Young-diagram inequalities for the SU(5) strip of corner-sharing triangles with pendant sites

For each n ∈ ℤ, the sites aₙ, bₙ and cₙ have five states (colours), P swaps two sites, and

H = Σₙ [P(aₙ, bₙ) + P(bₙ, aₙ₊₁) + P(aₙ, aₙ₊₁) + P(bₙ, cₙ)].

Bound the ground-state energy per cell, e, in exact rationals.

Bounds are rounded outwards (lower ones down, upper ones up), but values after ≈ are rounded to the nearest. The gap and percentages come from the printed bounds.

Averaged over n, let x = ⟨P(aₙ, bₙ) + P(bₙ, aₙ₊₁)⟩/2, y = ⟨P(aₙ, aₙ₊₁)⟩ and z = ⟨P(bₙ, cₙ)⟩, so that e = 2x + y + z. A block here is two groups of sites, with one coupling inside each and one between them. The sum P(A) of all swaps in a group equals Σ(column − row) over the boxes of its Young diagram, which has at most five rows and is written by row lengths. The swaps across are P(A; B) = P(A ∪ B) − P(A) − P(B), and α⊗β → γ gives the diagrams of A, B and A ∪ B. A block's lowest level, averaged over its images under the lattice's symmetries, is a linear inequality on the means, and a linear program combines these.

Single bonds give x ≥ −1, y ≥ −1 and z ≥ −1, so e ≥ −2 − 1 − 1 = −4. Such blocks of three, four, five or six gain nothing in x, y and z alone.

Bring in the uncoupled p = ⟨P(aₙ, cₙ) + P(cₙ, aₙ₊₁)⟩/2, which must cancel in the end:
- P(a₁, b₁, c₁, b₂, a₃; a₂) is least for [2111]⊗[1] → [21111], at −9 + 5 = −4, so 2x + 2y + p ≥ −4.
- 2P(a₁, c₁; b₁) − P(a₁, c₁) is least for [11]⊗[1] → [111], at 2(−3 + 1) − (−1) = −3, tied with [2]⊗[1] → [21], so 2x + 2z − p ≥ −3.
Then e = (1/2)(2x + 2y + p) + (1/2)(2x + 2z − p) ≥ −2 − 3/2 = −7/2 = −3.5. An optimal point is x = −7/8, y = −3/4, z = −1, p = −3/4.

All two-group blocks of up to six among seven consecutive sites (ordered a₁, b₁, c₁, a₂, …), with 13 unknowns, give e ≥ −164/47 ≈ −3.4894 from 9 inequalities, a separate certificate that is not printed. The uncoupled p was picked with hindsight, by trying subsets of the means in this program's certificate.

From above, take products of antisymmetrized blocks. A swap is −1 inside one, and between blocks its mean is the chance of equal colours. Periods of 1, 2, 3 and 4 cells were searched.
- Single sites, repeated every two cells: give colour 1 to a₁, c₁, c₂, colour 2 to b₁, b₂ and colour 3 to a₂. Then x = 0, y = 0 and z = 0, so e ≤ 0.
- Pairs, repeated every four cells: antisymmetrize a₁a₂ in colours {1, 2}, b₁c₁ in colours {3, 4}, b₂c₂ in colours {3, 4}, a₃a₄ in colours {3, 5}, b₃c₃ in colours {1, 2} and b₄c₄ in colours {1, 4}. Then x = (6×0 + 2×1/4)/8 = 1/16, y = (−2×1 + 2×0)/4 = −1/2 and z = −1, so e ≤ −11/8 = −1.375.
- Up to five sites, repeated every three cells: antisymmetrize a₁b₁c₁a₂ in colours {1, 2, 3, 4} and b₂c₂a₃b₃c₃ in a singlet. Then x = (−4×1 + 2×1/5)/6 = −3/5, y = (−1 + 2×1/5)/3 = −1/5 and z = −1, so e ≤ −12/5 = −2.4.

Numerically, weighted clusters of 7 sites certify e ≥ −3.312 (0.2 s for the best cluster tried), and a matrix-product state of bond dimension 32 certifies e ≤ −2.838 (32 s). The gap between the rational bounds −164/47 (from all two-group blocks) and −12/5 is 1.09, about 30% of the best upper bound's depth below the infinite-temperature energy of 0.8.

The matrix-product state has x = −0.734, y = −0.471, z = −0.898 and p = −0.455 (uncertified).